Bounds on the magnetization curve of the spin-1/2 Heisenberg antiferromagnet on the simple cubic lattice with third-neighbour bonds, J = (1, 1/2)

Spins 1/2 sit on the infinite simple cubic lattice with third-neighbour bonds. Its 3D cell has one site (A), and A(1,0,0) is A shifted by (1,0,0) cells. Each cell's seven bonds form two symmetry classes:
class 1, J₁ = 1: A–A(1,0,0), A–A(0,1,0), A–A(0,0,1) (first neighbours, making a connected net)
class 2, J₂ = 1/2: A–A(1,1,1), A–A(1,1,−1), A–A(1,−1,1), A–A(1,−1,−1) (third neighbours, making separate nets)
H = Σ J Sᵢ·Sⱼ − h Σ Sᶻᵢ counts each bond once, with ħ = 1. Bound the ground-state energy per site e at every h ≥ 0, and the field h* at which all spins become polarized.

Decimal bounds and ranges are rounded outwards (lower ends down, upper ends up). Gaps come from the rounded bounds.

Let c₁, c₂ be the mean of ⟨S·S⟩ over each class, and m that of ⟨Sᶻ⟩. Then e = 3c₁ + 2c₂ − hm. A piece with total spin T has Tᶻ ≤ T, so any rising line under its levels, plotted against T, is an operator inequality in Tᶻ. Averaged over the piece's symmetry copies, it holds for these means in any state. S₁, S₂, … are a piece's spins as listed, and a sum of spins shares its letter with its quantum number.

The bond A–A(1,0,0) has levels −3/4, 1/4 at T = 0, 1, so c₁ ≥ max[−3/4, 2m − 3/4].
The bond A–A(1,1,1) likewise gives c₂ ≥ max[−3/4, 2m − 3/4].
(a) On the complete bipartite graph of 3 + 3 sites {A, A(2,0,0), A(1,1,0), A(1,0,0), A(1,1,1), A(1,1,−1)}, K = S₁+S₂+S₃, L = S₄+S₅+S₆ and T = K+L give K·L = (1/2)T(T+1) − (1/2)L(L+1) − (1/2)K(K+1). Its lowest level for each T is −15/4, −11/4, −3/4, 9/4 at T = 0, 1, 2, 3, and Tᶻ averages to 6m. So
  5c₁ + 4c₂ ≥ max[−15/4, 6m − 15/4, 12m − 19/4, 18m − 27/4].
(b) On the six-arm star {A, A(1,0,0), A(−1,0,0), A(0,1,0), A(0,−1,0), A(0,0,1), A(0,0,−1)}, K = S₂+…+S₇ and T = S₁+K give S₁·K = (1/2)T(T+1) − (1/2)K(K+1) − 3/8. Its lowest level for each T is −1, −3/2, −2, 3/2 at T = 1/2, 3/2, 5/2, 7/2, and Tᶻ averages to 7m. So
  6c₁ ≥ max[−2, (49/2)m − 43/4].
(c) On the eight-arm star {A, A(1,1,1), A(1,1,−1), A(1,−1,1), A(1,−1,−1), A(−1,1,1), A(−1,1,−1), A(−1,−1,1), A(−1,−1,−1)}, K = S₂+…+S₉ and T = S₁+K give S₁·K = (1/2)T(T+1) − (1/2)K(K+1) − 3/8. Its lowest level for each T is −1, −3/2, −2, −5/2, 2 at T = 1/2, 3/2, 5/2, 7/2, 9/2, and Tᶻ averages to 9m. So
  8c₂ ≥ max[−5/2, (81/2)m − 73/4].

Minimizing e under these, with c₁ ≤ 1/4, c₂ ≤ 1/4 and |m| ≤ 1/2, gives a broken line:
h | optimal c₁, c₂ | optimal m | e ≥
0 to 3 | −1/3, −5/16 | 5/36 | −13/8 − (5/36)h
3 to 6 | −1/3, −13/48 | 1/6 | −37/24 − (1/6)h
6 to 7 | −1/3, −7/48 | 5/24 | −31/24 − (5/24)h
7 to 10 | −1/12, −1/12 | 1/3 | −5/12 − (1/3)h
above 10 | 1/4, 1/4 | 1/2 | 5/4 − (1/2)h
As e is concave in h, and its slope is at least −1/2, only the corners need proof, each by a positive combination of the inequalities:
  h = 0: e = 3c₁ + 2c₂ ≥ −1 − 5/8 = −13/8
  h = 3: e = (1/2)(5c₁ + 4c₂ − 6m) + (1/2)c₁ ≥ −15/8 − 1/6 = −49/24
  h = 6: e = (1/2)(5c₁ + 4c₂ − 12m) + (1/2)c₁ ≥ −19/8 − 1/6 = −61/24
  h = 7: e = (1/2)(c₁ − 2m) + (1/2)(5c₁ + 4c₂ − 12m) ≥ −3/8 − 19/8 = −11/4
  h = 10: e = 3(c₁ − 2m) + 2(c₂ − 2m) ≥ −9/4 − 3/2 = −15/4

Trial states give upper bounds. In the cone state the spins have an azimuth advancing by 180°, 180° and 180° per cell along the axes, and one polar angle θ. So e ≤ −(5/4) sin²θ + (5/4) cos²θ − (1/2)h cos θ, which is least at cos θ = (1/10)h, up to 1.
State 1 has all spins up: c₁ = 1/4, c₂ = 1/4 and m = 1/2, so e ≤ 5/4 − (1/2)h.

The pieces are added one at a time below. Gaps are relative to 1.250, the size of the trial energy at h = 0. The last column is what the inequalities allow once e is at most the trial energy, before that is rounded.
h | e ≥ from bonds | with (a) | with (b) | with (c) | e ≤ | gap | m over its saturated value
0 | −3.750 | −2.250 | −2.042 | −1.625 | −1.250 (cone) | 30% | ≤ 0.43
2 | −3.750 | −2.250 | −2.042 | −1.903 | −1.350 (cone) | 44% | ≤ 0.56
4 | −3.750 | −2.250 | −2.209 | −2.209 | −1.650 (cone) | 45% | 0.01 to 0.70
6 | −3.750 | −2.584 | −2.542 | −2.542 | −2.150 (cone) | 31% | 0.17 to 0.80
8 | −3.750 | −3.084 | −3.084 | −3.084 | −2.850 (cone) | 19% | 0.32 to 0.90

Above h = 10 the lower bound equals the polarized state's energy, so h* ≤ 10. The cone is lower than that state up to h = 10. So h* = 10 exactly.